Casimir bounds for Ni₄ as a square with coupled diagonals

All 4 sites are Ni²⁺ (s = 1). H = Σ J Sᵢ·Sⱼ over 6 bonds (model values, cm⁻¹):
J = 8 on 1–3, 2–4
J = 4 on 1–2, 1–4, 2–3, 3–4
Bound E₀, the lowest of its 81 energies, by splitting H into solvable pieces.

Bounds are rounded outwards (lower ones down, upper ones up). Gaps come from the printed bounds.

If H is a sum of pieces, E₀ is at least the sum of their lowest eigenvalues. S(A) sums the spins on the sites A, so S(A)² = Σ s(s+1) + 2Σ Sᵢ·Sⱼ. Two such spins of sizes a and b, coupled to c (written a ⊗ b → c), have S(A)·S(B) = [c(c+1) − a(a+1) − b(b+1)]/2. Images are under the 8 symmetries generated by (2 4) and (1 2)(3 4).

Minimizing each bond, E₀ ≥ −4×4×1×(1 + 1) − 2×8×1×(1 + 1) = −64. That would need S₁·S(2,3,4) = −3×2 = −6, below its minimum −4.

A star is a site with some of its neighbours. A linear program shares the couplings among stars:
  2 S₁·S(2,3) ≥ −2×1×(2 + 1) = −6 [8 images]
Pairs in several pieces get their full J: 2×2 = 4 on 1–2; 4×2 = 8 on 1–3 (and pairs equivalent by symmetry). So E₀ ≥ −8×6 = −48. No weights do better: ⟨Sᵢ·Sⱼ⟩ = −1 on 1–2, 1–4, 2–3, 3–4; −2 on 1–3, 2–4 obeys all such inequalities at this energy. But it makes S(1,2,3,4)² = 8 + 2×(−4×1 − 2×2) = −8, below its minimum 0.

Adding triangles and tetrahedra:
  2 S(1,2,3,4)² ≥ 0
  4 S₁·S₃ ≥ −4×1×(1 + 1) = −8; likewise S₂·S₄
Pairs in several pieces get their full J: 2×4 = 8 on 1–3 (and pairs equivalent by symmetry). Subtract the squares' s(s+1) terms, 8×2 = 16. So E₀ ≥ −2×8 − 16 = −32.

Any state's mean energy bounds E₀ from above. A collinear state with 2, 3 down frustrates 1–4, 2–3 and gives −2×8 − 2×4 + 2×4 = −16. In a coupled state Sᵢ acts as gᵢS(A) (projection theorem), with g = 1 at first. Joining A to B adds the energy K times the product S(A)·S(B), where K = Σ J gᵢgⱼ over the bonds between them:
  S₂ with S₄, 1 ⊗ 1 → 0: product (0 − 2 − 2)/2 = −2, K = 8, energy −16.
  S₁ with S₃, 1 ⊗ 1 → 0: product (0 − 2 − 2)/2 = −2, K = 8, energy −16.
So E₀ ≤ −2×16 = −32, with S = 0.

method | certified E₀ | relative gap to −32.000
6 bonds | ≥ −64.000 | 100%
+ 16 stars | ≥ −48.000 | 50%
+ 5 triangles and tetrahedra | ≥ −32.000 | 0
SDP, ⟨O†O⟩ ≥ 0 for O linear in the spins (2 moments, <0.1 s) | ≥ −32.0001 | <0.001%
SDP, O quadratic (8 moments, <0.1 s) | ≥ −32.0001 | <0.001%
collinear | ≤ −16.000 | 50%
coupled | ≤ −32.000 | 0

The bounds meet: E₀ = −32 cm⁻¹ exactly, and the coupled state minimizes every piece of the last split at once.